Frustrating spins 1/2 and 5/2 on an 11-site fragment of the face-centred cubic lattice

Sites 1…6, 8, 9, 10, 11 have spin s = 1/2; site 7 has spin s = 5/2. H = Σ J Sᵢ·Sⱼ over 20 bonds:
J = 2 on 3–4, 3–5, 9–11, 10–11
J = 1 on 1–6, 1–7, 2–7, 2–8, 4–6, 4–7, 5–7, 5–8, 6–9, 7–9, 7–10, 8–10
J = x on 1–4, 1–9, 2–5, 2–10
As x rises from 0, bound the first point x* at which the ground state's total spin changes.

Bounds are rounded outwards (lower ones down, upper ones up), and the intercepts and slopes of the states' lines are rounded up. Percentages come from the printed bounds.

Write H = A + xB. For x ≤ 0, Lieb–Mattis applies to the sublattices {1,2,4,5,9,10} and {3,6,7,8,11}, of spins 6×1/2 = 3 and 4×1/2 + 5/2 = 9/2, so S = 3/2. Let E be the lowest energy with S = 3/2, and F that of the other 7 sectors. Certified diagonalization (<0.1 s) gives, at x = 0:
S | multiplets | energy ≥ | slope ⟨B⟩ ≤
1/2 | 110 | −13.014 | 0.912
3/2 | 209 | −14.238 | 0.928
5/2 | 252 | −12.216 | 0.891
7/2 | 210 | −9.356 | 0.861
9/2 | 120 | −5.619 | 0.867
The 3 sectors left out have energy ≥ −0.987.

Split B into solvable pieces, with S(…) summing spins:
  S₁·S(4,9) ≥ −(1/2)×(1 + 1) = −1; likewise S₂·S(5,10)
So B ≥ −2×1 = −2. By Weyl, F ≥ −13.014 − 2x while E's state at x = 0 gives E ≤ −14.237 + 0.928x, so x* ≥ 1.223/2.928 ≥ 0.417.

E and F are concave, so they lie above their chords and below their states' lines ⟨A⟩ + x⟨B⟩. The spin holds while one of E's lines is under F's chords, and has changed once one of F's lines is under E's chords. A coarse scan first finds the spin changed at x = 3, so start there.
x = 3: E ≥ −11.764 with line −13.02 + 0.419x, and F ≥ −12.085 (S = 5/2) with line −9.509 − 0.858x.
  −14.237 + 0.928x minus F's chord is −1.223 at 0 and 0.632 at 3, so x* ≥ 3×1.223/1.855 ≥ 1.97.
  −9.509 − 0.858x minus E's chord is 4.729 at 0 and −0.319 at 3, so x* ≤ 3×4.729/5.048 ≤ 2.82.
x = 2.5: E ≥ −12.073 with line −13.889 + 0.728x, and F ≥ −11.702 (S = 5/2) with line −10.004 − 0.678x.
  [0, 2.5] is safe: at worst, at 2.5, −12.069 < −11.702.
  −13.889 + 0.728x minus F's chord is −0.367 at 2.5 and 0.38 at 3, so x* ≥ 2.5 + 0.5×0.367/0.747 ≥ 2.745.
  −9.509 − 0.858x minus E's chord is 0.419 at 2.5 and −0.319 at 3, so x* ≤ 2.5 + 0.5×0.419/0.738 ≤ 2.784.
x = 2.8: E ≥ −11.87 with line −13.574 + 0.609x, and F ≥ −11.921 (S = 5/2) with line −9.733 − 0.781x.
  −13.574 + 0.609x minus F's chord is −0.3495 at 2.5 and 0.0522 at 2.8, so x* ≥ 2.5 + 0.3×0.3495/0.4017 ≥ 2.7610.
  −9.733 − 0.781x minus E's chord is 0.3875 at 2.5 and −0.0498 at 2.8, so x* ≤ 2.5 + 0.3×0.3875/0.4373 ≤ 2.7659.

So 2.7610 ≤ x* ≤ 2.7659. The width is 0.18% of the lower end, and Weyl's bound reached 15% of that end. Classical spins start to cant near 2.00. Further diagonalization finds a ground state with S = 5/2 at x = 2.78 and 3; S = 7/2 at x = 5 and 10.